A copper complex with 21 nuclei, in a field

An electron spin 1/2 has H = 200 Sᶻ + Σ A S·I (model values, MHz) with 8 × ³¹P (I = 1/2, A = 10), 4 × ¹⁴N (I = 1, A = 8), 8 × ³¹P (I = 1/2, A = 1) and 1 × ⁶³Cu (I = 3/2, A = −50). Bound the lowest energy E at M = Sᶻ + Σ Iᶻ = −6, 0 and 4.

Bounds are rounded outwards (lower ones down, upper ones up), and the pieces' minima and the coefficients in Hψ/ψ are rounded down. Gains and percentages come from the printed bounds.

A star of bonds has no sign problem, so by Perron–Frobenius each group's total spin K is maximal in the lowest state, K = (4, 4, 4, 3/2). Give each a piece A S·K + βSᶻ − μm, with m = Sᶻ + Kᶻ. These sum to H − μM if Σβ = 200 + 3μ, and then E ≥ μM + the sum of their minima. Their lower Breit–Rabi levels are −A/4 − μm − ½√(A²(K+½)² + 2Aβm + β²), or AK/2 ± β/2 − μm in the stretched states m = ±(K+½). With μ = 0, β = (106, 84, 10, 0) gives E ≥ −74.405 − 59.132 − 7.147 − 37.500 = −178.184 at every M.

Barta's bound is E ≥ min Hψ/ψ for any ψ > 0, with the off-diagonal elements made negative. View a group as 2K qubits with n up, and take ψ = Π zⁿ. To the diagonal energy, flip-flops add −Σ|A|z(2K − n)/2 with the electron up, and −Σ|A|n/(2z) with it down.

M = −6. The basis state Sᶻ = −1/2, Kᶻ = (4, −4, −4, −3/2) gives E ≤ −(200 + 10×4 − 8×4 − 1×4 + 50×3/2)/2 = −139.5. With μ = −4.5 the minima are:
  A = 10, β = 107, at m = 1/2: −2.5 + 2.25 − ½√(45² + 1070 + 107²) ≥ −60.550
  A = 8, β = 95, at m = −5/2: −2 − 11.25 − ½√(36² − 3800 + 95²) ≥ −53.627
  A = 1, β = 0, at m = −9/2 (stretched): 2 + 0 − 20.25 ≥ −18.250
  A = −50, β = −15.5, at m = −2 (stretched): −37.5 + 7.75 − 9 ≥ −38.750
So E ≥ −60.550 − 53.627 − 18.250 − 38.750 + 27 = −144.177. With z = (3.21, 1.56, 0.0825, 1), Hψ/ψ is at least:
  electron up, Σn = 7: −154.15 + 21.05n₁ + 10.24n₂ + 0.541n₃, least at (0, 0, 4, 3): −151.986
  electron down, Σn = 8: −99.5 − 6.558n₁ − 6.565n₂ − 6.561n₃, least at (0, 8, 0, 0): −152.02
So E ≥ −152.02 by Barta. Diagonalizing 230 states certifies [−143.1674, −143.1673], with ⟨Kᶻ⟩ ≈ (1.36, −1.46, −4.00, −1.44).

M = 0. The basis state Sᶻ = −1/2, Kᶻ = (4, 2, −4, −3/2) gives E ≤ −(200 + 10×4 + 8×2 − 1×4 + 50×3/2)/2 = −163.5. With μ = −3.5 the minima are:
  A = 10, β = 81.4, at m = 5/2: −2.5 + 8.75 − ½√(45² + 4070 + 81.4²) ≥ −50.144
  A = 8, β = 119.6, at m = 3/2: −2 + 5.25 − ½√(36² + 2870.4 + 119.6²) ≥ −64.704
  A = 1, β = 1.2, at m = −9/2 (stretched): 2 − 0.6 − 15.75 ≥ −14.350
  A = −50, β = −12.7, at m = −2 (stretched): −37.5 + 6.35 − 7 ≥ −38.150
So E ≥ −50.144 − 64.704 − 14.350 − 38.150 = −167.348. With z = (3.4, 3.4, 1, 1), Hψ/ψ is at least:
  electron up, Σn = 13: −224.3 + 22n₁ + 17.6n₂ + n₃, least at (0, 2, 8, 3): −181.1
  electron down, Σn = 14: −99.5 − 6.471n₁ − 5.177n₂ − n₃, least at (8, 6, 0, 0): −182.33
So E ≥ −182.33 by Barta. Diagonalizing 476 states certifies [−166.0438, −166.0437], with ⟨Kᶻ⟩ ≈ (3.51, 2.45, −4.00, −1.47).

M = 4. The basis state Sᶻ = −1/2, Kᶻ = (4, 4, −2, −3/2) gives E ≤ −(200 + 10×4 + 8×4 − 1×2 + 50×3/2)/2 = −172.5. With μ = −0.58 the minima are:
  A = 10, β = 101.26, at m = 7/2: −2.5 + 2.03 − ½√(45² + 7088.2 + 101.26²) ≥ −70.053
  A = 8, β = 80, at m = 7/2: −2 + 2.03 − ½√(36² + 4480 + 80²) ≥ −55.143
  A = 1, β = 19, at m = −5/2: −0.25 − 1.45 − ½√(4.5² − 95 + 19²) ≥ −10.160
  A = −50, β = −2, at m = −2 (stretched): −37.5 + 1 − 1.16 ≥ −37.660
So E ≥ −70.053 − 55.143 − 10.160 − 37.660 − 2.32 = −175.336. With z = (4.73, 6.17, 56.3, 1), Hψ/ψ is at least:
  electron up, Σn = 17: −587.34 + 28.65n₁ + 28.68n₂ + 28.65n₃, least at (8, 0, 6, 3): −186.24
  electron down, Σn = 18: −99.5 − 6.058n₁ − 4.649n₂ − 0.509n₃, least at (8, 8, 2, 0): −186.174
So E ≥ −186.24 by Barta. Diagonalizing 351 states certifies [−173.70895, −173.70894], with ⟨Kᶻ⟩ ≈ (3.99, 3.99, −2.00, −1.49).

Each bound's distance from the upper end of E's enclosure, relative to that end's gain below the basis state. The last two bounds optimize a log ψ that is quadratic in the n's:
M | gain | pieces | Barta | quadratic, lower | quadratic, upper
−6 | 3.6673 | 28% | 241% | −143.262 (2.6%) | −143.1662 (0.030%)
0 | 2.5437 | 51% | 640% | −166.28 (9.3%) | −166.0407 (0.12%)
4 | 1.20894 | 135% | 1037% | −174.22 (42%) | −173.70873 (0.017%)